Weighted clusters for the spin-1 Heisenberg model on the anisotropic honeycomb lattice, J = (1, 0.5)

Spins 1 sit on the infinite anisotropic honeycomb lattice. Its 2D cell has two sites (A1, A2), and A2(−1,0) is A2 shifted by (−1,0) cells. Each cell's three bonds form two symmetry classes:
class 1, J₁ = 1: A1–A2, A1–A2(−1,0) (making chains)
class 2, J₂ = 0.5: A1–A2(0,−1) (making dimers)
H = Σ J Sᵢ·Sⱼ counts each bond once, with ħ = 1. Bound the ground-state energy per site, e.

Bounds are rounded outwards (lower ones down, upper ones up). Unless stated otherwise, gaps and percentages come from the printed numbers.

Let c₁, c₂ be the means of ⟨S·S⟩ over each class. Then e = c₁ + 0.25 c₂. Adding angular momenta shows 2c₁ ≥ −3 on a two-arm star (A1, A2, A2(−1,0)) and 2c₁ + c₂ ≥ −4 on a three-arm star (A1, A2, A2(−1,0), A2(0,−1)). Multiplying by 0.25 and 0.25 and summing gives e ≥ −1.7500.

Any state bounds e from above. These repeat a unit along the given cell vectors, perhaps with commuting or disjoint gates on top, so that interval arithmetic can evaluate them on the infinite lattice.
optimized unit | repeated by | e ≤
two unentangled spins | (1,0) (0,1) | −1.25 + 10⁻⁶
two spins with 3 commuting gates exp(−iθSᶻSᶻ), one a bond, in local axes | (1,0) (0,1) | −1.4970
one 10-site cluster | (2,−3) (1,1) | −1.4852
one 10-site cluster joined by one 3-site gate | (2,−3) (1,1) | −1.5191

For Anderson's cluster bound, spread one cell's total couplings, 2 for c₁ and 0.5 for c₂, over the matching terms in a cluster, to make an operator W. Averaged over its symmetry copies, ⟨W⟩ = 2e in the ground state, so e ≥ λ/2 for its lowest eigenvalue λ. The weights can be tuned, and other terms added with weights that cancel over equivalent places, since neither changes that average. These are six of 32 clusters tried with tuned weights, each the best trade-off of bound and simplicity in its size range, except V, picked as a weaker contrast:
I, A1 with its three neighbours: A1, A2(0,−1), A2, A2(−1,0)
II, a class-2 bond with three of its four neighbours: A1, A2(0,−1), A1(0,−1), A1(1,−1), A2(−1,0)
III, A1 with two of its three neighbours and four further sites: A1, A2, A2(−1,0), A1(0,1), A1(−1,1), A1(1,0), A1(−1,0)
IV, A1 with its three neighbours and four further sites: A1, A2(0,−1), A2, A2(−1,0), A1(0,1), A1(−1,1), A1(1,0), A1(−1,0)
V, a hexagon with two of its six neighbours: A1, A2, A1(1,0), A2(1,−1), A1(1,−1), A2(0,−1), A1(0,1), A2(1,−2)
VI, A1 with its three neighbours and six further sites: A1, A2(0,−1), A2, A2(−1,0), A1(0,−1), A1(1,−1), A1(0,1), A1(−1,1), A1(1,0), A1(−1,0)

The table has certified lower bounds on e, with the number of free weights in brackets. The gap is from a row's best bound to the best trial state's energy, relative to that energy's magnitude, 1.5191.
cluster | sites | bonds by class | equal weights | tuned weights | added pair terms | added four-site terms | gap | seconds
I | 4 | 2+1 | −1.6990 | none free | none free | none free | 12% | <0.1
II | 5 | 3+1 | −1.7864 | −1.6990 (2) | −1.6990 (8) | −1.6990 (9) | 12% | <0.1
III | 7 | 4+2 | −1.6612 | −1.6488 (1) | −1.6214 (8) | −1.6214 (9) | 6.7% | 0.3
IV | 8 | 4+3 | −1.6719 | −1.6418 (2) | −1.6209 (14) | −1.6207 (32) | 6.7% | 2
V | 8 | 4+4 | −1.7185 | −1.6990 (1) | −1.6731 (4) | none free | 10% | 0.7
VI | 10 | 6+3 | −1.6582 | −1.6201 (3) | −1.5981 (24) | not run | 5.2% | 33
On VI, tuned weights close 27% of the gap from −1.6582 and added pair terms 16%. The 7 sites of III beat the 8 of V by 0.0517.

Number the sites of VI from 1 to 10. Each row's terms share its weight evenly.
for | terms | equal weight | mean in a ground state of that W | tuned weight
c₁ | 1–3, 1–4 | 2/3 | −1.239 | 1.2
c₁ | 2–5, 2–6 | 2/3 | −1.465 | 0.3
c₁ | 3–9, 4–10 | 2/3 | −1.512 | 0.5
c₂ | 1–2 | 1/6 | −0.810 | 0.3
c₂ | 3–7, 4–8 | 1/3 | −1.111 | 0.2
Equal weights let c₁ be −1.512 on 3–9 but −1.239 on the equivalent 1–3. Tuning gives these two terms the weights 0.25 and 0.60, and both means become −1.374 in a mixture of the tuned W's lowest states. For total Sᶻ = 2, 3, 4, 5, 6, W's lowest levels are −3.2405, −3.2405, −3.2405, −2.8618, −2.4003, and no other sector goes below the least of them. With these rounded weights, interval Cholesky factorization proves W ≥ −3.2406, so e ≥ −1.6203. The table's −1.6201 comes from a separate certificate, with the weights tuned to seven decimals.

That optimum still tells apart operators that the lattice makes equivalent. Added terms equalize the sets (a), (b) and (c) in turn, each the best of up to four tried, using eight of the 21 further free weights.
set | added terms | mean just before its turn | weight
(a) | S·S on 1–5, 1–6 | 0.770 | −0.082
(a) | S·S on 1–7, 1–8 | 0.771 | 0.046
(a) | S·S on 2–3, 2–4 | 0.788 | −0.196
(a) | S·S on 5–10, 6–9 | 0.876 | 0.022
(a) | S·S on 7–9, 8–10 | 0.956 | 0.21
(b) | S·S on 1–9, 1–10 | 0.879 | −0.031
(b) | S·S on 3–4 | 0.881 | −0.053
(b) | S·S on 5–6 | 0.991 | 0.09
(b) | S·S on 7–8 | 0.921 | −0.006
(c) | S·S on 2–9, 2–10 | −0.845 | −0.063
(c) | S·S on 3–8, 4–7 | −0.803 | 0.063
The five earlier weights are now 1.107, 0.293, 0.6, 0.152, 0.348. With this rounding, W ≥ −3.1982, so e ≥ −1.5991, a gain of 0.0212. With unrounded weights, the three steps bring 81%, 16% and 3% of the gain. The table's −1.5981 comes from a separate certificate, with all 24 free weights tuned to seven decimals.

The best lower bound is the table's entry for VI with added pair terms, whose certificate isn't printed. So −1.5981 ≤ e ≤ −1.5191, which is 0.2691 to 0.3481 below the unentangled state's −1.25. Quantum Monte Carlo on 968 sites at temperature 1/20 gives an uncertified −1.5551 ± 0.0003, 54% of the way from the lower bound to the upper.
uncertified mean | optimum of cluster VI | best trial state | difference × coefficient in e
c₁ | −1.3539 | −1.3328 | 0.0211
c₂ | −0.9764 | −0.7455 | 0.0577
The last column adds up to 0.0788, which differs from cluster VI's gap of 0.0790 owing to rounding.

Retuning cluster IV, without added terms, at other values of J₂ gives these bounds, beside its uncertified means:
J₂ | e ≥ | c₁ | c₂
−0.1 | −1.4627 | −1.43 | 0.60
0.1 | −1.4638 | −1.43 | −0.65
0.3 | −1.5431 | −1.41 | −0.91
0.7 | −1.7536 | −1.34 | −1.17
0.9 | −1.8755 | −1.31 | −1.26
1.3 | −2.1422 | −1.23 | −1.40
Used as a trial state at another J₂, the original ground state has energy e + (0.5 c₂)(J₂ − 0.5), which can't be below that row's bound. Since e ≤ −1.5191, J₂ = 1.3 gives c₂ ≥ (−2.1422 + 1.5191)/0.4 ≥ −1.558 and J₂ = 0.1 gives c₂ ≤ (−1.4638 + 1.5191)/(−0.2) ≤ −0.276.